Two strictly correlated dipoles in a dome-shaped dot with a Gaussian core

In the continuous plane, two dipoles have a density ρ that is the sum of a part ∝ exp(−r²), holding 1, and a part ∝ (1 − r²/16)^(3/2) for r < 4, holding 1. Pairs at distance d repel with w = 1/d³. V is the least mean repulsion of any plan, a joint distribution of the two positions with density ρ.

Bounds on the repulsion are rounded outwards (lower ones down, upper ones up). Gaps come from the printed numbers.

The distance is at most r₁ + r₂, with equality on opposite sides of the centre. Its mean is therefore at most ∫rρ ≈ 1·0.8862 + 1·1.963 ≈ 2.849, and as w is falling and convex, V ≥ w(∫rρ) ≥ 0.0432. Convexity also makes it best to match small radii with large ones, since swapping partners brings two distances closer together whenever one pair has both larger radii. With N(r) the mean number within r, the optimal plan has N(r₁) = t and N(r₂) = 2 − t, for t uniform in (0, 1). The two radii meet at r = 1.23.

To bound its energy, cut t into K equal slices. Since w is convex, a pair's mean repulsion in a slice is at least w at its mean distance (Jensen), and at most the chord of w there, drawn across all distances that the positions' ranges allow (w at the least, if they are unbounded). For K = 5, with the chords from unrounded radii:
t | inner radius | outer radius | mean distance | repulsion ≥ | ≤
0 to 0.2 | 0 to 0.433 | 2.76 to ∞ | 0.284 + 3.15 | 0.0246 | 0.0477
0.2 to 0.4 | 0.433 to 0.641 | 2.23 to 2.76 | 0.5405 + 2.484 | 0.0361 | 0.0395
0.4 to 0.6 | 0.641 to 0.828 | 1.81 to 2.23 | 0.7351 + 2.015 | 0.0480 | 0.0517
0.6 to 0.8 | 0.828 to 1.02 | 1.49 to 1.81 | 0.92232 + 1.6422 | 0.0592 | 0.0630
0.8 to 1 | 1.02 to 1.23 | 1.23 to 1.49 | 1.122 + 1.353 | 0.0659 | 0.0696

Averaging over the slices, with the last upper bound standing for V in gap/V:
K | V ≥ | V ≤ | gap/V | time
1 | 0.0432 | 0.5369 | 1051% | <0.01 s
2 | 0.0460 | 0.1037 | 123% | <0.01 s
5 | 0.04676 | 0.05430 | 16% | <0.01 s
20 | 0.04698 | 0.04753 | 1.2% | 0.04 s
100 | 0.046992 | 0.047026 | 0.072% | 0.2 s
500 | 0.04699262 | 0.04699515 | 0.0054% | 0.8 s

The dual certificate is the Kantorovich potential u, with u′(r) = w′(r + f), where f is the partner's radius, and u(∞) = 0. Then u(r₁) + u(r₂) − w(d) is greatest on the plan, where it equals 0.1791, so V = ∫ρu − 0.1791. Uncertified values:
r | N(r) | f | w(r + f) | u(r) | u(f)
0.093 | 0.010 | 3.67 | 0.0188 | 0.1779 | 0.0200
0.21 | 0.050 | 3.343 | 0.0223 | 0.1759 | 0.0255
0.37 | 0.149 | 2.92 | 0.0281 | 0.1724 | 0.0348
0.54 | 0.298 | 2.484 | 0.0362 | 0.1672 | 0.0481
0.69 | 0.452 | 2.116 | 0.0453 | 0.1609 | 0.0635
0.83 | 0.602 | 1.809 | 0.0544 | 0.1532 | 0.0803
0.97 | 0.750 | 1.56 | 0.0618 | 0.1437 | 0.0972
1.1 | 0.880 | 1.376 | 0.0659 | 0.1337 | 0.1113
1.3 | 1.059 | 1.165 | 0.0668 | 0.1174 | 0.1285
1.6 | 1.276 | 0.945 | 0.0607 | 0.0943 | 0.1455
2.2 | 1.586 | 0.655 | 0.0430 | 0.0595 | 0.1626
2.9 | 1.845 | 0.378 | 0.0284 | 0.0353 | 0.1722